Density-matrix bounds for dinitrogen trioxide (N₂O₃) as it twists about N1–N2, (6e, 6o)

The model geometry is planar Cs, with these bond lengths in Å: N1–O1 1.16; N1–N2 1.65; N2–O2 1.18; N2–O3 1.18. Angles: O2–N2–N1 112°, O3–N2–N1 114°, O1–N1–N2 109°. Dihedral: O2–N2–N1–O1 0°. From there the two halves turn rigidly about N1–N2, until the dihedral O1–N1–N2–O2 is θ = 0°, 20°, 40°, 55°, 70°, 80° and 90°. At each point H is the Coulomb Hamiltonian of 6 electrons in the 6 natural orbitals of a singlet CASSCF/cc-pVDZ solution, with 16 inner orbitals kept full. This finite model is defined by its integrals in double precision, and its lower bounds say nothing about the continuum.

Orbitals at 0° (main atomic weights):
1: σ(N2–O2); O2 2p 55%, N2 2p 25%
2: π(N2–O2); O2 2p 68%, N2 2p 21%
3: σ(N1–N2); N1 2p 41%, N2 2p 35%
4: σ*(N1–N2); N1 2p 43%, N2 2p 22%, N2 2s 13%
5: π*(N2–O2, N2–O3); N2 2p 45%, O2 2p 30%
6: σ*(N2–O2); O2 2p 32%, N2 2p 31%, N2 2s 15%

E(θ) is H's lowest singlet eigenvalue, in millihartree (mEh) from −333.260 hartree. The correlation energy will mean its depth below the restricted Hartree–Fock solution of H that is reached from Φ, the closed-shell determinant of these orbitals with most weight in that state. How do the lower bounds hold up along this path, and do MP2 or coupled cluster fall below them?

Energy bounds are rounded outwards (lower ones down, upper ones up), and MP2, CCSD and CCSD(T) energies towards E. The bounds' gaps, and the percentages that follow, come from the printed numbers.

⟨H⟩ is linear in the one- and two-electron density matrices (the moments), so its minimum under conditions that every state obeys is a lower bound, here certified in interval arithmetic. The minimizing moments are called the optimum. With annihilators a, occupations n = a†a and their total N, ⟨B†B⟩ ≥ 0 for any linear combination B of monomials aa (D), a†a† (Q) or a†a (G). For aaa (T1) or a†aa (T2), the three-electron terms cancel in ⟨B†B + BB†⟩ ≥ 0. The moments are spin-invariant, and obey the sum rules ⟨X(N − 6)⟩ = ⟨XS_z⟩ = 0 for X = 1 or a†a.

Full CI gives the trial state Ψ, which is numerically exact, so the gaps below are the lower bounds' own slack.
θ | natural occupations | weight of Φ | correlation energy | E ≤
0° | 1.98 1.94 1.93 0.07 0.06 0.02 | 0.92 | 118 | −119.261
20° | 1.98 1.94 1.93 0.07 0.06 0.02 | 0.92 | 118 | −118.766
40° | 1.98 1.94 1.93 0.07 0.06 0.02 | 0.92 | 119 | −117.315
55° | 1.98 1.94 1.93 0.07 0.06 0.02 | 0.92 | 119 | −115.889
70° | 1.98 1.94 1.93 0.07 0.06 0.02 | 0.92 | 120 | −114.656
80° | 1.98 1.94 1.93 0.07 0.06 0.02 | 0.92 | 120 | −114.157
90° | 1.98 1.94 1.93 0.07 0.06 0.02 | 0.92 | 120 | −114.014

Lower bounds, with each gap as a share of the correlation energy:
θ | DQ | DQG | DQG+T1 | DQG+T1+T2
0° | −460 (289%) | −125.99 (5.7%) | −121.182 (1.6%) | −119.580 (0.27%)
20° | −460 (289%) | −125.51 (5.7%) | −120.691 (1.6%) | −119.086 (0.27%)
40° | −459 (287%) | −124.09 (5.7%) | −119.249 (1.6%) | −117.638 (0.27%)
55° | −459 (288%) | −122.68 (5.7%) | −117.829 (1.6%) | −116.215 (0.27%)
70° | −459 (287%) | −121.45 (5.7%) | −116.598 (1.6%) | −114.983 (0.27%)
80° | −458 (287%) | −120.95 (5.7%) | −116.098 (1.6%) | −114.484 (0.27%)
90° | −458 (287%) | −120.80 (5.7%) | −115.953 (1.6%) | −114.342 (0.27%)
mean seconds | 0.1 | 0.3 | 0.5 | 2.6

Next is the DQG optimum, uncertified. An eigenvalue is the least value of a condition's mean square over B with coefficients of norm 1 (– if above −10⁻⁵).
θ | DQG gap | largest difference from Ψ's occupations | T1 eigenvalue | T2 eigenvalue | gap closed by T1
0° | 6.729 | 0.0096 | −0.0081 | −0.011 | 71%
20° | 6.744 | 0.0094 | −0.0081 | −0.011 | 71%
40° | 6.775 | 0.0093 | −0.0081 | −0.011 | 71%
55° | 6.791 | 0.0094 | −0.0081 | −0.011 | 71%
70° | 6.794 | 0.0094 | −0.0081 | −0.011 | 71%
80° | 6.793 | 0.0094 | −0.0081 | −0.011 | 71%
90° | 6.786 | 0.0094 | −0.0081 | −0.011 | 71%

At 0°, Ψ has the leading weights |222000⟩ 0.924, |220200⟩ 0.030, |202020⟩ 0.024 (digits are occupations of that point's natural orbitals, in order). The DQG optimum violates T2, for example on orbitals 2 [π(N2–O2)], 3 [σ(N1–N2)], 4 [σ*(N1–N2)] and 5 [π*(N2–O2, N2–O3)]. Take B₁ = a†₃↓a₄↓a₂↑ and B₂ = a†₃↓a₅↓a₃↑ (braces are anticommutators).
rounded mean of | Ψ | DQG
{B₁†, B₁} = n₂↑(1−n₃↓)n₄↓ + (1−n₂↑)n₃↓(1−n₄↓) = n₃↓ − n₂↑n₃↓ + n₂↑n₄↓ − n₃↓n₄↓ | 0.0605 | 0.0587
{B₂†, B₂} = n₃↑(1−n₃↓)n₅↓ + (1−n₃↑)n₃↓(1−n₅↓) | 0.0024 | 0.0000
{B₁†, B₂} = [(1−n₃↓) + n₃↓]a†₂↑a†₄↓a₅↓a₃↑ = a†₂↑a†₄↓a₅↓a₃↑ | 0.0053 | 0.0134
In the last column B₂ has a mean square of about zero, which by Cauchy–Schwarz leaves no room for such a cross term. For B = B₁ − 3B₂, ⟨B†B + BB†⟩ = 0.0587 + 9×0.0000 − 6×0.0134 = −0.0217, against 0.0503 in Ψ. Alone, this 2×2 block gives E ≥ −125.74, closing 3.7% of the gap.

That optimum also violates T1, for example on orbitals 2 [π(N2–O2)], 3 [σ(N1–N2)], 4 [σ*(N1–N2)] and 5 [π*(N2–O2, N2–O3)]. Take B₁ = a₄↑a₂↓a₂↑ and B₂ = a₅↑a₃↓a₂↑.
rounded mean of | Ψ | DQG
{B₁†, B₁} = n₂↑n₂↓n₄↑ + (1−n₂↑)(1−n₂↓)(1−n₄↑) = 1 − n₂↑ − n₂↓ − n₄↑ + n₂↑n₂↓ + n₂↑n₄↑ + n₂↓n₄↑ | 0.0557 | 0.0534
{B₂†, B₂} = n₂↑n₃↓n₅↑ + (1−n₂↑)(1−n₃↓)(1−n₅↑) | 0.0012 | 0.0004
{B₁†, B₂} = [n₂↑ + (1−n₂↑)]a†₂↓a†₄↑a₅↑a₃↓ = a†₂↓a†₄↑a₅↑a₃↓ | 0.0053 | 0.0134
In the last column the cross term's size exceeds the Cauchy–Schwarz limit √(0.0534×0.0004) = 0.0046. For B = B₁ − 3B₂, ⟨B†B + BB†⟩ = 0.0534 + 9×0.0004 − 6×0.0134 = −0.0234, against 0.0347 in Ψ. Alone, this 2×2 block gives E ≥ −125.77, closing 3.3% of the gap.

At 70°, where the DQG gap is largest in mEh, Ψ has the leading weights |222000⟩ 0.922, |220200⟩ 0.031, |202020⟩ 0.021. The DQG optimum violates T2, for example on orbitals 2 [π(N2–O2)], 3 [σ(N1–N2)], 4 [σ*(N1–N2)] and 5 [π*(N2–O2, N2–O3)]. Take B₁ = a†₃↓a₄↓a₂↑ and B₂ = a†₃↓a₅↓a₃↑.
rounded mean of | Ψ | DQG
{B₁†, B₁} = n₂↑(1−n₃↓)n₄↓ + (1−n₂↑)n₃↓(1−n₄↓) = n₃↓ − n₂↑n₃↓ + n₂↑n₄↓ − n₃↓n₄↓ | 0.0605 | 0.0589
{B₂†, B₂} = n₃↑(1−n₃↓)n₅↓ + (1−n₃↑)n₃↓(1−n₅↓) | 0.0024 | 0.0001
{B₁†, B₂} = [(1−n₃↓) + n₃↓]a†₂↑a†₄↓a₅↓a₃↑ = a†₂↑a†₄↓a₅↓a₃↑ | −0.0059 | −0.0136
In the last column the cross term's size exceeds the Cauchy–Schwarz limit √(0.0589×0.0001) = 0.0024. For B = B₁ + 3B₂, ⟨B†B + BB†⟩ = 0.0589 + 9×0.0001 − 6×0.0136 = −0.0218, against 0.0467 in Ψ. Alone, this 2×2 block gives E ≥ −121.19, closing 3.8% of the gap.

That optimum also violates T1, for example on orbitals 2 [π(N2–O2)], 3 [σ(N1–N2)], 4 [σ*(N1–N2)] and 5 [π*(N2–O2, N2–O3)]. Take B₁ = a₄↑a₂↓a₂↑ and B₂ = a₅↑a₃↓a₂↑.
rounded mean of | Ψ | DQG
{B₁†, B₁} = n₂↑n₂↓n₄↑ + (1−n₂↑)(1−n₂↓)(1−n₄↑) = 1 − n₂↑ − n₂↓ − n₄↑ + n₂↑n₂↓ + n₂↑n₄↑ + n₂↓n₄↑ | 0.0554 | 0.0532
{B₂†, B₂} = n₂↑n₃↓n₅↑ + (1−n₂↑)(1−n₃↓)(1−n₅↑) | 0.0014 | 0.0007
{B₁†, B₂} = [n₂↑ + (1−n₂↑)]a†₂↓a†₄↑a₅↑a₃↓ = a†₂↓a†₄↑a₅↑a₃↓ | −0.0059 | −0.0136
In the last column the cross term's size exceeds the Cauchy–Schwarz limit √(0.0532×0.0007) = 0.0061. For B = B₁ + 3B₂, ⟨B†B + BB†⟩ = 0.0532 + 9×0.0007 − 6×0.0136 = −0.0221, against 0.0326 in Ψ. Alone, this 2×2 block gives E ≥ −121.25, closing 2.9% of the gap.

At 90°, Ψ has the leading weights |222000⟩ 0.922, |220200⟩ 0.032, |202020⟩ 0.022. The DQG optimum violates T2, for example on orbitals 2 [π(N2–O2)], 3 [σ(N1–N2)], 4 [σ*(N1–N2)] and 5 [π*(N2–O2, N2–O3)]. Take B₁ = a†₃↓a₄↓a₂↑ and B₂ = a†₃↓a₅↓a₃↑.
rounded mean of | Ψ | DQG
{B₁†, B₁} = n₂↑(1−n₃↓)n₄↓ + (1−n₂↑)n₃↓(1−n₄↓) = n₃↓ − n₂↑n₃↓ + n₂↑n₄↓ − n₃↓n₄↓ | 0.0617 | 0.0599
{B₂†, B₂} = n₃↑(1−n₃↓)n₅↓ + (1−n₃↑)n₃↓(1−n₅↓) | 0.0023 | −0.0001
{B₁†, B₂} = [(1−n₃↓) + n₃↓]a†₂↑a†₄↓a₅↓a₃↑ = a†₂↑a†₄↓a₅↓a₃↑ | 0.0056 | 0.0134
The last column's −0.0001 for B₂ is already impossible, and the cross term makes it worse. For B = B₁ − 3B₂, ⟨B†B + BB†⟩ = 0.0599 − 9×0.0001 − 6×0.0134 = −0.0214, against 0.0488 in Ψ. Alone, this 2×2 block, the better of two tried, gives E ≥ −120.52, closing 4.1% of the gap.

MP2, CCSD (iterated from the CISD amplitudes) and CCSD(T) are floating-point values for the same H, on the restricted Hartree–Fock solution that Φ relaxes to.
θ | HOMO–LUMO gap (hartree) | MP2 | CCSD | CCSD(T)
0° | 0.81 | −93.7 | −117.96 | −118.81
20° | 0.82 | −93.1 | −117.46 | −118.31
40° | 0.82 | −91.3 | −116.00 | −116.86
55° | 0.82 | −89.6 | −114.57 | −115.43
70° | 0.82 | −88.1 | −113.33 | −114.19
80° | 0.82 | −87.5 | −112.83 | −113.69
90° | 0.82 | −87.4 | −112.69 | −113.55
All the values shown lie above the upper bounds, and so above E.

One point's lower bound and another's upper bound enclose E(90°) − E(0°), which the trial energies put at 5.247.
conditions | at least | at most | width over that
DQG | −120.80 − (−119.261) = −1.539 | −114.014 − (−125.99) = 11.976 | 258%
DQG+T1 | −115.953 − (−119.261) = 3.308 | −114.014 − (−121.182) = 7.168 | 74%
DQG+T1+T2 | −114.342 − (−119.261) = 4.919 | −114.014 − (−119.580) = 5.566 | 12%
DQG+T1+T2 proves that 0° is the lowest of these points in this orbital space, whereas DQG+T1 cannot rule out 20°.